First stop band for sound in a laminate of six layers

Longitudinal waves cross an infinite laminate of period 1, obeying −(p u′)′ = λ w u with λ = (2πν)². Its layers have thicknesses d = 0.1, 0.25, 0.15, 0.3, 0.1 and 0.1, moduli p = 1, 1, 5, 4, 2 and 2, and densities w = 3, 2, 8, 2, 2 and 8. Bound the frequencies ν₁ and ν₂ at the edges of the first gap.

Bounds are rounded outwards (lower ones down, upper ones up). Percentages come from the printed numbers, and those after “at least” are rounded down.

The edges are the two lowest antiperiodic eigenvalues λⱼ = 1/xⱼ, and by Hadamard's theorem the period's transfer matrix has (2 + tr T)/4 = Π(1 − λxⱼ). A layer with r = d/p, m = wd and φ² = λrm multiplies (u, pu′) by [[cos φ, r sin φ/φ], [−λm sin φ/φ, cos φ]]. The running product T is a power series with exact rational coefficients, shown here cut short and rounded:

through layer | r | m | T₁₁ | T₁₂ | T₂₁ | T₂₂
1 | 0.1 | 0.3 | 1 − 0.015λ + 0.0000375λ² | 0.1 − 0.0005λ | −0.3λ + 0.0015λ² | 1 − 0.015λ + 0.0000375λ²
2 | 0.25 | 0.5 | 1 − 0.1525λ + 0.0035635λ² | 0.35 − 0.015708λ | −0.8λ + 0.038167λ² | 1 − 0.1275λ + 0.0029177λ²
3 | 0.03 | 1.2 | 1 − 0.1945λ + 0.0076515λ² | 0.38 − 0.026013λ | −2λ + 0.24277λ² | 1 − 0.5655λ + 0.026637λ²
4 | 0.075 | 0.6 | 1 − 0.367λ + 0.031445λ² | 0.455 − 0.077538λ | −2.6λ + 0.40897λ² | 1 − 0.816λ + 0.056763λ²
5 | 0.05 | 0.2 | 1 − 0.502λ + 0.053949λ² | 0.505 − 0.12070λ | −2.8λ + 0.4957λ² | 1 − 0.912λ + 0.076506λ²
6 | 0.05 | 0.8 | 1 − 0.662λ + 0.089774λ² | 0.555 − 0.17673λ | −3.6λ + 0.95863λ² | 1 − 1.336λ + 0.19406λ²

The full, unrounded product has
(2 + tr T)/4 ≈ 1 − 0.4995 λ + 0.0709594 λ² − 0.00374774 λ³ + 0.000103327 λ⁴ − 1.75319×10⁻⁶ λ⁵ + …

The xⱼ are the Green's operator's eigenvalues, all positive, and Newton's identities give its traces sₙ = Σ xⱼⁿ:
s₁ = Σr Σm/4 = 0.555×3.6/4 = 0.4995
s₂ ≈ 0.4995 s₁ − 0.0709594 × 2 ≈ 0.107581
s₃ ≈ 0.4995 s₂ − 0.0709594 s₁ + 0.00374774 × 3 ≈ 0.0295357
s₄ ≈ 0.4995 s₃ − 0.0709594 s₂ + 0.00374774 s₁ − 0.000103327 × 4 ≈ 0.00857789
s₅ ≈ 0.4995 s₄ − 0.0709594 s₃ + 0.00374774 s₂ − 0.000103327 s₁ + 1.75319×10⁻⁶ × 5 ≈ 0.00254916

Since x₁ ≤ s₁, ν₁ ≥ 0.225 (Lyapunov, Krein). The ratio sₙ/sₙ₋₁ bounds x₁ from below, being a weighted mean of the xⱼ. Likewise the roots of (s₃ − xs₂)(s₅ − xs₄) = (s₄ − xs₃)² are Ritz values, and bound x₁ and x₂ from below. From these s₂ to s₅, x² − 0.41393x + 0.033908 ≈ 0, so x₁ ≥ 0.30144 and x₂ ≥ 0.112. Each leaves less of s₅ for the other: x₁⁵ + x₂⁵ ≤ s₅, with x₂ ≤ x₁, gives x₁ ≤ 0.30247 and x₂ ≤ 0.144. The exact traces confirm all four. Without rounding, in terms of ν = 1/(2π√x), and ending at other traces, against a true gap of about 0.16142 (uncertified, from the roots of 2 + tr T):

last trace | ν₁ | ν₂ | share of the gap proved
1 | ≥ 0.225 | ≥ 0.318 | none
2 | [0.277, 0.343] | ≥ 0.330 | none
3 | [0.286, 0.304] | ≥ 0.349 | 27.9%
4 | [0.2885, 0.2934] | [0.373, 0.686] | 49.3%
5 | [0.28939, 0.28988] | [0.420, 0.475] | 80.6%
6 | [0.289520, 0.289553] | [0.4446, 0.4542] | 96.1%
7 | [0.2895295, 0.2895316] | [0.4498, 0.4515] | 99.3%
8 | [0.2895301, 0.2895303] | [0.45078, 0.45103] | 99.9%
9 | [0.2895301, 0.2895302] | [0.450923, 0.450965] | 99.98%

Nine traces take 24 ms and forbid 0.2895302 < ν < 0.450923, a band 44% as wide as its central frequency. By their upper bounds, the two edges supply at least 60% and 24% of s₁, and 93% and 6.5% of s₃. The travel time is Σ√(rm) ≈ 0.173 + 0.354 + 0.190 + 0.212 + 0.100 + 0.200, so Bragg's condition gives ν ≈ 0.407, inside the gap.